Heat-bath dynamics of a lattice gas with excluded distances

Each site of an infinite chain is empty (0) or holds a particle (1). There may be no pair of particles at distance 3. A configuration's weight has a factor 2 for each particle and 1/2 for each pair of particles at distance 2. At rate 1 each site is redrawn given all the others. Bound the generator's gap Δ in equilibrium.

All bounds are rounded outwards (lower ones down, upper ones up). The percentage width comes from the printed bounds, as does the percentage after “at least”, which is rounded down.

Minus the generator is H = Σhᵢ, with projectors hᵢ = 1 − (conditional average over site i). In each context, with a dot for that site, the odds of 0:1 are
1:2 in 000·000 000·100 001·000 001·100
1:1 in 000·010 000·110 010·000 011·000
2:1 in 010·010
Elsewhere its value is forced.
The moves connect all fillings of 4 or more sites, so only constants are invariant.

Path coupling gives Δ ≥ κ if a one-site difference between two copies always heals faster, by κ, than it spreads. It spreads to a neighbour at the difference of that neighbour's two flip rates. The worst contexts, one for each net rate:
context | healing rate | spreading rates at offsets −3,−2,−1,1,2,3 | net
000000·000011 | 1 | 2/3, 1/6, 0, 0, 0, 0 | 1/6
000000·000001 | 1 | 2/3, 1/6, 0, 0, 1/6, 0 | 0
000001·000010 | 1 | 1/2, 1/6, 0, 0, 0, 1/2 | −1/6
000000·000010 | 1 | 2/3, 1/6, 0, 0, 0, 1/2 | −1/3
000000·000000 | 1 | 2/3, 1/6, 0, 0, 1/6, 2/3 | −2/3
So it fails.

On 2 free sites (in parentheses) between fixed ones, the nonzero blocks of H are
000(00,01,10,11)000 (and 2 more with this spectrum): [[4,−2,−2,0], [−1,3,0,−2], [−1,0,3,−2], [0,−1,−1,2]]/3, eigenvalues 0, 1 (×2), 2
000(00,10)001 (and 17 more with this spectrum): [[2,−2], [−1,1]]/3, eigenvalues 0, 1

On 3 free sites, the nonzero blocks of H are
000(000,001,010,011,100,101,110,111)000: [[12,−4,−4,0,−4,0,0,0], [−2,9,0,−4,0,−3,0,0], [−2,0,10,−4,0,0,−4,0], [0,−2,−2,7,0,0,0,−3], [−2,0,0,0,9,−3,−4,0], [0,−3,0,0,−3,10,0,−4], [0,0,−2,0,−2,0,7,−3], [0,0,0,−3,0,−2,−3,8]]/6, eigenvalues 0, 5/6, 1, 7/6, 11/6, …
000(000,010,100,110)001 (and 5 more with this spectrum): [[4,−2,−2,0], [−1,3,0,−2], [−1,0,3,−2], [0,−1,−1,2]]/3, eigenvalues 0, 1 (×2), 2
000(000,001,100,101)010 (and 2 more with this spectrum): [[7,−3,−4,0], [−3,6,0,−3], [−2,0,4,−2], [0,−3,−4,7]]/6, eigenvalues 0, 5/6, 7/6, 2
000(000,100)011 (and 26 more with this spectrum): [[2,−2], [−1,1]]/3, eigenvalues 0, 1

The transfer matrix on 000, 001, 010, 011, 100, 101, 110, 111 is [[1,2,0,0,0,0,0,0], [0,0,1,2,0,0,0,0], [0,0,0,0,1,1,0,0], [0,0,0,0,0,0,1,1], [1,0,0,0,0,0,0,0], [0,0,1,0,0,0,0,0], [0,0,0,0,1,0,0,0], [0,0,0,0,0,0,1,0]]. From x⁸ − x⁷ − x⁶ + x⁵ − 2x⁴ − 4x³ − 4x² + 4x + 4 = 0 its top eigenvalue is 1.890, with left vector (1, 1.058, 0.7773, 1.119, 0.8903, 0.4112, 0.9055, 0.5922) and right (1, 0.4451, 0.3886, 0.2264, 0.5290, 0.2056, 0.2799, 0.1481). Unrounded, these give P(0000) = 0.181, P(0001) = 0.161, P(0010) = 0.074, P(0011) = 0.087, P(0100) = 0.074, P(0101) = 0.029, P(0110) = 0.057, P(0111) = 0.030, P(1000) = 0.161, P(1010) = 0.029, P(1100) = 0.087, P(1110) = 0.030.

Upper bounds. A test function Σₓe^(ikx)uₓ gives Δ ≤ f/S, its Dirichlet form over its variance, per site. Below, [w] is 1 where the string w occurs and 0 elsewhere. For u = [0] at k = π/3, f sums probability × rate × |change|² over one direction of each move that contributes: (1→0)11 0.0300 × 1/2 × 1; 0(1→0)10 0.0567 × 1/3 × 1; 00(1→0)00 0.0536 × 1/3 × 1; 00(1→0)01 0.0208 × 1/2 × 1; 10(1→0)00 0.0208 × 1/2 × 1; 10(1→0)01 0.00809 × 2/3 × 1; 1(1→0)1 0.0300 × 1/3 × 1; 01(1→0)0 0.0567 × 1/3 × 1; 11(1→0) 0.0300 × 1/2 × 1. S is the Fourier sum of the covariances at all distances, and both come from unrounded values. The best few distinct bounds from each length of string, with k the best multiple of π/2 or π/3 for each u:
u | mean | covariance at distance 0, 1, … | k | S | f | Δ ≤
[0] | 0.693 | 0.213, 0.0226, −0.0352 | π/3 | 0.687 | 0.122 | 0.178
[00] | 0.503 | 0.250, 0.0889, −0.0722 | π/3 | 0.969 | 0.200 | 0.207
[01] | 0.190 | 0.154, −0.0361, −0.00719 | π/3 | 0.263 | 0.0880 | 0.335
[000] | 0.342 | 0.225, 0.0639, −0.0213 | π/3 | 0.688 | 0.207 | 0.301
[001] | 0.161 | 0.135, −0.0260, −0.0260 | π/3 | 0.264 | 0.0884 | 0.335
[0001] | 0.161 | 0.135, −0.0260, −0.0260, −0.0260 | π/3 | 0.264 | 0.0884 | 0.335
Optimizing u on 4, 5, 6, 7, 9 sites (4, 6, 9, 18, 50 parameters, 0.1 s) gives Δ ≤ 0.170, 0.170, 0.168, 0.156, 0.156 at k = 17π/48.

Lower bounds. Let εₘ be the least nonzero level of m consecutive terms with the worst fixed boundary. Terms more than 3 apart commute, so their products are ≥ 0, and ‖h‖ ≤ 1. Squaring the block and adding its translates, as Knabe did, then gives Δ ≥ (mεₘ − 3²)/(m − 3), which no length below makes positive. More flexibly, a semidefinite program makes Σᵢⱼhᵢhⱼ/(m − |i − j|) − γΣhᵢ/m + Y⊗1 − 1⊗Y ≥ 0 on the block, where Y acts on the excited states of m − 1 terms, within each class of strings that they connect. Over all translates Y cancels and only distant products are missing, so H² ≥ γH and Δ ≥ γ.
m | largest matrix | εₘ ≥ | that boundary | unknowns in Y | γ | seconds
4 | 12 | 1/3 | 001…100 | 109 | fails (≈ −0.24) | 0.09
5 | 18 | 0.3339 | 000…100 | 341 | fails (≈ −0.23) | 0.2
6 | 27 | 0.3194 | 000…000 | 974 | fails (≈ −0.21) | 0.7
7 | 45 | 0.2852 | 001…010 | 2660 | 0.100 | 6
8 | 75 | 0.2668 | 001…100 | 7198 | 0.104 | 46
9 | 125 | 0.2607 | 000…010 | – | not run | 0.1

What mattered at m = 7. Each version of that inequality is limited by a worst block state (uncertified), whose products at distance 0, 1, … add up to about the best γ, in units of its energy. With Y = 0 it has 23, 2, 1, 48, 1, 2, 23% of its energy on successive terms (averaged over degenerate states), whereas Y forces equal shares.
version | % of its energy in the leading contexts | products by distance | γ
Y = 0 | 000·100: 32, 001·000: 32, 000·000: 14, 001·100: 9, the rest: 13 | 1.000, 0.003, −0.040, −1.119, 0.0003, ≈0, ≈0 | none
no products beyond distance 3 | 000·000: 19, 000·100: 13, 001·000: 13, 000·110: 11, the rest: 44 | 1.000, 0.004, −0.081, −1.106 | none
full | 000·000: 18, 000·100: 13, 001·000: 13, 000·110: 12, the rest: 44 | 1.000, 0.004, −0.104, −0.836, 0.001, 0.003, 0.033 | 0.100

So 0.104 ≤ Δ ≤ 0.156, a width of 33% of the upper bound. The level ε₉ exceeds Δ by at least 67%.